Choosing moments to bound the energy of an open chain of 7 sites in the Hubbard model

The seven sites have one orbital each, and the six bonds are 1–2–…–7. The Hamiltonian is H = −t Σ hᵢⱼ + U Σ nᵢ↑nᵢ↓, where hᵢⱼ = Σσ (c†ᵢσ cⱼσ + h.c.) hops along a bond. Here t = 1 and U = 12, so energies are in units of t.

E₀ is the lowest energy of this finite lattice model with six electrons. Which of 11 families of constraints raise a lower bound on it most cheaply?

Bounds are rounded outwards (lower ones down, upper ones up), and in the table of candidates, shares between 1.5% and 2% are rounded down. Unless stated otherwise, gaps and percentages come from the printed numbers.

The one-electron levels are ±1.848, ±1.414, ±0.765 and 0, so six free electrons close a shell below a gap of 0.765, at a total of −8.05. With the interaction, the best determinant found, with Sᶻ = 1, gives E₀ ≤ −2.1211, and a Lanczos vector of spin 0 over 1225 determinants gives E₀ ≤ −3.0049. Their difference, 0.8838, serves as the correlation energy.

A ground state makes the matrix ⟨A†B⟩ positive semidefinite for A, B in any list of operators, and has ⟨A†(Σnᵢ − 6)⟩ = 0, so the least ⟨H⟩ under these conditions is a lower bound. The first list has 1, cᵢσ, nᵢ, nᵢ↑nᵢ↓, cᵢ↑cᵢ↓, the spins Sᵢ and their adjoints. Averaging over spin rotations and the symmetry (1↔7, 2↔6, 3↔5) leaves 89 unknown moments, and the bound is −8.0547, which up to rounding is no better than dropping the interaction. No state has the optimal moments found. They make site 2 empty, single and double with probabilities p₀ = 0.0004, p₁ = 0.9996 and p₂ = 0.0000, for which Cauchy–Schwarz limits √(⟨h₁₂⟩² + ⟨h₂₃⟩²) to √(8p₁)(√p₀ + √p₂) = 0.06, yet they have √(1.631² + 1.090²) = 1.96.

At site 2 the equations of motion are
  [c₂↑, H] = −c₁↑ − c₃↑ + 12n₂↓c₂↑,
  [n₂↓c₂↑, H] = 12n₂↓c₂↑ − (n₂↓c₁↑ − S⁻₂c₁↓ + c†₁↓c₂↑c₂↓) − (n₂↓c₃↑ − S⁻₂c₃↓ + c†₃↓c₂↑c₂↓).
They suggest some of these 11 candidates, each taken together with adjoints, spin-rotated images and i ↔ j:
- Hubbard operators: nᵢ↓cᵢ↑ on the 7 sites
- hops: Σσ c†ᵢσ cⱼσ on the 6 bonds
- triplet pairs: cᵢ↑cⱼ↑ on the 6 bonds
- spin-dressed electrons: Sᶻᵢcⱼ↑ + S⁻ᵢcⱼ↓ on the 6 bonds
- charge-dressed electrons: nᵢcⱼ↑ on the 6 bonds
- pair-dressed holes: c†ⱼ↓cᵢ↑cᵢ↓ on the 6 bonds
- spin-dressed Hubbard operators: Sᶻᵢ(nⱼ↓ − ½)cⱼ↑ + S⁻ᵢ(nⱼ↑ − ½)cⱼ↓ on the 6 bonds
- distant spin dressings: Sᶻᵢcₖ↑ + S⁻ᵢcₖ↓ on the 5 pairs i, k two bonds apart
- distant hops: c†ᵢσ cₖσ′ on the 5 pairs i, k two bonds apart
- three-site operators: the spin-½ parts of c†cc, one factor per site, on the 5 connected triples
- stationarity conditions: ⟨[H, A†B]⟩ = 0, true of any eigenstate, for A and B of the form cᵢ↑ or nᵢ↓cᵢ↑

Each round tries every candidate left. The table gives the share of the remaining gap that it closes, and in brackets the moments that it adds. Of those that close at least 2% and a third of the round's largest share, the best per added moment is kept. A row ends when its family is kept. We stop after six rounds. Figures for sets whose bounds aren't printed use unrounded values.

candidate | round 1 | round 2 | round 3 | round 4 | round 5 | round 6
Hubbard operators | 76% (33)
hops | 46% (54) | 0% (48) | 1% (48) | 18% (48)
triplet pairs | 0% (9) | 0% (9) | 0% (9) | 0% (9) | 0.1% (6) | 0% (4)
spin-dressed electrons | 0% (70) | 62% (91)
charge-dressed electrons | 36% (70) | 46% (91) | 30% (133) | 38% (178) | 46% (170) | 47% (162)
pair-dressed holes | 56% (65) | 4% (89) | 5% (131) | 6% (176) | 12% (170) | 12% (161)
spin-dressed Hubbard operators | 0% (80) | 35% (91) | 36% (121)
distant spin dressings | 0% (54) | 29% (71) | 26% (107) | 28% (145) | 26% (140) | 15% (135)
distant hops | 0% (66) | 0% (61) | 1.8% (51) | 8% (51) | 20% (71)
three-site operators | 0% (230) | 5% (298) | 19% (414) | 33% (519) | 39% (495) | 26% (470)
stationarity conditions | 0% (39) | 0.5% (27) | 1% (27) | 1.7% (27) | 3% (24) | 2% (19)

round | added | moments | largest block | seconds for the kept set | E₀ ≥ | gap/correlation energy
1 | Hubbard operators | 122 | 8 | 0.04 | −4.2364 | 139%
2 | spin-dressed electrons | 213 | 14 | 0.07 | −3.4716 | 53%
3 | spin-dressed Hubbard operators | 334 | 20 | 0.1 | −3.3022 | 34%
4 | hops | 382 | 20 | 0.1 | −3.2477 | 27%
5 | distant hops | 453 | 20 | 0.2 | −3.1996 | 22%
6 | charge-dressed electrons | 615 | 26 | 0.3 | −3.1085 | 12%

The spin-dressed electrons work together with the Hubbard operators: they raise the bound by under 0.001 in round 1, but by 0.7648 in round 2. Once the Hubbard operators are in, the gain from pair-dressed holes falls from 2.803 to 0.052. Leaving one family out of the final set multiplies its gap by 5.4 (Hubbard operators), 4.8 (spin-dressed electrons), 3.0 (spin-dressed Hubbard operators), 1.46 (hops), 1.28 (distant hops) and 1.88 (charge-dressed electrons).

Here are some uncertified moments of the optima found, beside the symmetry-averaged trial state's. Spin correlations are left out where the energy needn't fix them yet.

moment | round 1 | round 2 | round 6 | trial state
⟨n₁⟩ | 0.923 | 0.923 | 0.934 | 0.943
⟨n₂⟩ | 0.821 | 0.859 | 0.866 | 0.879
⟨n₃⟩ | 0.829 | 0.814 | 0.800 | 0.786
⟨n₄⟩ | 0.855 | 0.809 | 0.799 | 0.784
⟨n₁↑n₁↓⟩ | 0.008 | 0.008 | 0.009 | 0.009
⟨n₂↑n₂↓⟩ | 0.011 | 0.015 | 0.017 | 0.016
⟨n₃↑n₃↓⟩ | 0.009 | 0.012 | 0.014 | 0.012
⟨n₄↑n₄↓⟩ | 0.011 | 0.012 | 0.017 | 0.015
⟨h₁₂⟩ | 0.849 | 0.701 | 0.670 | 0.664
⟨h₂₃⟩ | 0.861 | 0.761 | 0.673 | 0.604
⟨h₃₄⟩ | 0.802 | 0.768 | 0.799 | 0.774
⟨S₁·S₂⟩ | – | −0.458 | −0.499 | −0.534
⟨S₂·S₃⟩ | – | −0.319 | −0.260 | −0.198
⟨S₃·S₄⟩ | – | −0.283 | −0.315 | −0.281

The mean occupations per one-electron orbital, each rounded on its own, are:

level | round 1 | round 2 | round 6 | trial state
−1.848 | 1.527 | 1.526 | 1.554 | 1.512
−1.414 | 1.425 | 1.439 | 1.446 | 1.413
−0.765 | 1.234 | 1.234 | 1.268 | 1.298
0.000 | 0.960 | 0.712 | 0.493 | 0.472
0.765 | 0.699 | 0.491 | 0.466 | 0.482
1.414 | 0.156 | 0.324 | 0.415 | 0.437
1.848 | 0.00007 | 0.274 | 0.358 | 0.386

With the multipliers checked in interval arithmetic, the families kept give −3.1085 ≤ E₀ ≤ −3.0049. For other values of U, here is the bracket with the first list and Hubbard operators, and the share of it that one more family closes.

U | −8 | −2 | 1 | 2 | 4 | 8 | 16
E₀ ≤ | −26.048 | −11.267 | −6.879 | −5.956 | −4.705 | −3.518 | −2.728
E₀ ≥ | −26.482 | −11.518 | −6.980 | −6.271 | −5.410 | −4.603 | −4.032
hops | 0% | 0% | 0% | 0% | 0% | 0% | 0%
triplet pairs | 0% | 0% | 0% | 0% | 0% | 0% | 0%
spin-dressed electrons | 17% | 34% | 60% | 61% | 60% | 61% | 62%
charge-dressed electrons | 28% | 34% | 33% | 30% | 29% | 38% | 51%
pair-dressed holes | 20% | 19% | 18% | 13% | 9% | 6% | 3%
spin-dressed Hubbard operators | 11% | 14% | 15% | 14% | 17% | 27% | 40%
distant spin dressings | 3% | 26% | 51% | 46% | 36% | 31% | 27%
distant hops | 0% | 0% | 0% | 0% | 0% | 0% | 0%
three-site operators | 12% | 20% | 19% | 14% | 9% | 6% | 4%
stationarity conditions | 0.2% | 0.3% | 0.4% | 1% | 1% | 1% | 0.4%